Valence bonds for a Heisenberg magnet on a graph of six sites and seven bonds

Site i has spin sᵢ and spin vector Sᵢ (ħ = 1). Enclose the lowest level E₀ of total spin 0, for
  (a) H = S₁·S₂ + S₁·S₃ + S₂·S₃ + S₃·S₄ + S₃·S₅ + S₄·S₆ + S₅·S₆, with all spins 1/2
  (b) H = S₁·S₂ + 2S₁·S₃ + 2S₂·S₃ + 3S₃·S₄ + 3S₃·S₅ + 2S₄·S₆ + 2S₅·S₆, with all spins 1/2
  (c) H = 3S₁·S₂ + 2S₁·S₃ + 2S₂·S₃ + 3S₃·S₄ + 3S₃·S₅ + 3S₄·S₆ + 3S₅·S₆, with all spins 1/2
  (d) H = 2S₁·S₂ + S₁·S₃ + S₂·S₃ + 5S₃·S₄ + 5S₃·S₅ + 2S₄·S₆ + 2S₅·S₆, with all spins 1/2

(a) Let (i j) be the singlet ↑ᵢ↓ⱼ − ↓ᵢ↑ⱼ. A basis is a = (1 2)(3 4)(5 6), b = (1 6)(2 3)(4 5), c = (1 2)(3 6)(4 5), d = (1 4)(2 3)(5 6), e = (1 6)(2 5)(3 4). The operator Tᵢⱼ = ½ − 2Sᵢ·Sⱼ is 1 minus the swap, and crossed bonds reduce by (1 3)(2 4) = (1 2)(3 4) + (1 4)(2 3). It turns a, b, c, d, e into
  T₁₂: 2a, −c, 2c, −a, −a
  T₁₃: a + d, b + c, b + c, a + d, −a − b − c − d
  T₂₃: −d, 2b, −b, 2d, −b
  T₃₄: 2a, −e, −a, −a, 2e
  T₃₅: a + c, b + e, a + c, −a − b − c − e, b + e
  T₄₆: a + c, b + d, a + c, b + d, −a − b − c − d
  T₅₆: 2a, −d, −a, 2d, −a
Here H = 7/4 + K/2 with K = −T₁₂ − T₁₃ − T₂₃ − T₃₄ − T₃₅ − T₄₆ − T₅₆, and
  Ka = −9a − 2c
  Kb = −5b
  Kc = −5c
  Kd = 2a + c − 6d + e
  Ke = 4a + 2b + 2c + 2d − 3e

The characteristic polynomial is x⁵ + 28x⁴ + 302x³ + 1564x² + 3865x + 3600 = (x + 5)²(x + 9)(x² + 9x + 16). The factor x² + 9x + 16 first vanishes at −9/2 − √17/2 ≈ −6.56. The lowest root is −9. Hence E₀ = −11/4 = −2.75. The best single pairing, (1 2)(3 5)(4 6), has −9/4, so resonance supplies about 18% of E₀. An eigenvector is 2a + c.

(b) Here H = 15/4 + K/2 with K = −T₁₂ − 2T₁₃ − 2T₂₃ − 3T₃₄ − 3T₃₅ − 2T₄₆ − 2T₅₆, and
  Ka = −19a − 5c
  Kb = −11b − c
  Kc = −9c
  Kd = 5a + b + 3c − 12d + 3e
  Ke = 7a + 3b + 4c + 4d − 9e

The characteristic polynomial is x⁵ + 60x⁴ + 1394x³ + 15684x² + 85485x + 180576 = (x + 9)(x + 11)(x + 19)(x² + 21x + 96). The factor x² + 21x + 96 first vanishes at −21/2 − √57/2 ≈ −14.27. The lowest root is −19. Hence E₀ = −23/4 = −5.75. The best single pairing, (1 2)(3 5)(4 6), has −9/2, so resonance supplies about 22% of E₀. An eigenvector is 2a + c.

(c) Here H = 19/4 + K/2 with K = −3T₁₂ − 2T₁₃ − 2T₂₃ − 3T₃₄ − 3T₃₅ − 3T₄₆ − 3T₅₆, and
  Ka = −26a − 6c
  Kb = −12b + c
  Kc = −14c
  Kd = 7a + 3c − 15d + 3e
  Ke = 11a + 4b + 5c + 5d − 9e

The characteristic polynomial is x⁵ + 76x⁴ + 2212x³ + 30864x² + 206112x + 524160 = (x + 12)(x + 14)(x + 26)(x² + 24x + 120). The factor x² + 24x + 120 first vanishes at −12 − 2√6 ≈ −16.90. The lowest root is −26. Hence E₀ = −33/4 = −8.25. The best single pairing, (1 2)(3 5)(4 6), has −27/4, so resonance supplies about 18% of E₀. An eigenvector is 2a + c.

(d) Here H = 9/2 + K/2 with K = −2T₁₂ − T₁₃ − T₂₃ − 5T₃₄ − 5T₃₅ − 2T₄₆ − 2T₅₆, and
  Ka = −26a − 7c
  Kb = −10b + c
  Kc = −12c
  Kd = 11a + 3b + 5c − 9d + 5e
  Ke = 7a − b + 3c + 3d − 15e

The characteristic polynomial is x⁵ + 72x⁴ + 1964x³ + 25488x² + 157920x + 374400 = (x + 10)(x + 12)(x + 26)(x² + 24x + 120). The factor x² + 24x + 120 first vanishes at −12 − 2√6 ≈ −16.90. The lowest root is −26. Hence E₀ = −17/2 = −8.5. The best single pairing, (1 2)(3 5)(4 6), has −27/4, so resonance supplies about 21% of E₀. An eigenvector is 2a + c.